Gap of a frustration-free condensate with 4 modes

N bosons with annihilators a, b, c, d have the Hamiltonian H/N, where H = 2B₁†B₁ + 2B₂†B₂ + 2B₃†B₃ + B₄†B₄ + B₅†B₅ and
B₁ = ab − b²
B₂ = ac − ad
B₃ = ac − cd
B₄ = bc − bd
B₅ = bc − c²
Bound the least nonzero level Δ as N → ∞.

All bounds are rounded outwards (lower ones down, upper ones up). The percentage width comes from the printed bounds.

H is a sum of positive terms hᵢⱼ, one for each pair of particles. On monomials in the creation operators it acts by differentiation, and is an integer matrix. Two particles: H = [[2,−4], [−2,4]] on ab,b²; H = [[4,−2,−2], [−2,2,0], [−2,0,2]] on ac,ad,cd; H = [[2,−1,−2], [−1,1,0], [−1,0,2]] on bc,bd,c²; and H = 0 on any other pair. So a pair term has norm 6.

Upper bounds. A condensate φ on which every B vanishes has zero energy. Move one boson to an eigenvector of the weighted sum of ∇B∇Bᵀ/|φ|². That state is an eigenstate of H/N up to an error of order 1/√N, so each nonzero eigenvalue x is at least Δ. For example, by amplitudes a:b:c:d,
1:0:0:0 has [[0,0,0,0], [0,2,0,0], [0,0,4,−2], [0,0,−2,2]], x(x − 2)(x² − 6x + 4) = 0, so Δ ≤ 3 − √5 ≤ 0.7640.
0:0:0:1 has [[2,0,0,0], [0,1,0,0], [0,0,2,0], [0,0,0,0]], x(x − 1)(x − 2)² = 0, so Δ ≤ 1.
1:1:0:0 has [[2,−2,0,0], [−2,2,0,0], [0,0,6,−3], [0,0,−3,3]]/2, x(x − 2)(4x² − 18x + 9) = 0, so Δ ≤ (9 − 3√5)/4 ≤ 0.5730.
1:1:1:1 has [[4,−2,0,−2], [−2,3,−1,0], [0,−1,4,−3], [−2,0,−3,5]]/4, x(16x³ − 64x² + 77x − 28) = 0, so Δ ≤ 0.6975.

Lower bounds. H² sums products of pair terms that coincide (≥ 0), share one particle (T) or are disjoint (R ≥ 0). If T + tR ≥ κH for n particles and some fixed t, averaging over the n-subsets of N particles gives T + tR(n − 3)/(N − 3) ≥ κH(N − 2)/(n − 2). For large N the left side is at most H², so Δ ≥ κ/(n − 2). For n = 3, κ is the least generalized eigenvalue away from the zero mode. On the classes of connected states on which H acts:
a²b,ab²,b³: H = [[4,−4,0], [−4,8,−12], [0,−4,12]], T = [[8,−24,48], [−24,80,−168], [16,−56,120]], κ² − 12κ + 4 = 0, κ = 6 − 4√2
the 15 states connected to a²c: κ = −2.592
That proves nothing.
For n = 4, t = 1, κ is the least generalized eigenvalue away from the zero mode. On the classes of connected states on which H acts:
a³b,a²b²,ab³,b⁴: H = [[6,−4,0,0], [−6,12,−12,0], [0,−8,18,−24], [0,0,−6,24]], T + R = [[24,−48,48,0], [−72,192,−288,288], [48,−192,456,−864], [0,48,−216,576]], (κ − 12)(κ² − 30κ + 24) = 0, κ = 15 − √201
the 29 states connected to a³c: κ = −2.362
That proves nothing.

Lower bounds on Δ as n grows. Knabe's version uses only the n-particle gap ε and the pair term's norm, and the other columns are κ/(n − 2):
n | largest matrix | gap ε of H ≥ | Knabe (ε − 6)/(n − 2) | t = 0 | t = 1 | t = 100 | seconds
3 | 15 | 0.4111 | none | fails (≈ −2.6) | fails (≈ −2.6) | fails (≈ −2.6) | 0.02
4 | 29 | 0.7823 | none | fails (≈ −1.5) | fails (≈ −1.2) | fails (≈ −0.37) | 0.02
5 | 49 | 1.2 | none | fails (≈ −1.0) | fails (≈ −0.67) | 0.0566 | 0.03
7 | 111 | 2.227 | none | fails (≈ −0.58) | fails (≈ −0.21) | 0.340 | 0.06
10 | 274 | 3.85 | none | fails (≈ −0.30) | 0.0847 | 0.507 | 0.4

So 0.507 ≤ Δ ≤ 0.5730, a width of 12% of the upper bound. A worst state (uncertified) at n = 10, t = 100 has mean composition 41:41:7:11%, against 50:50:0:0% for the best condensate above.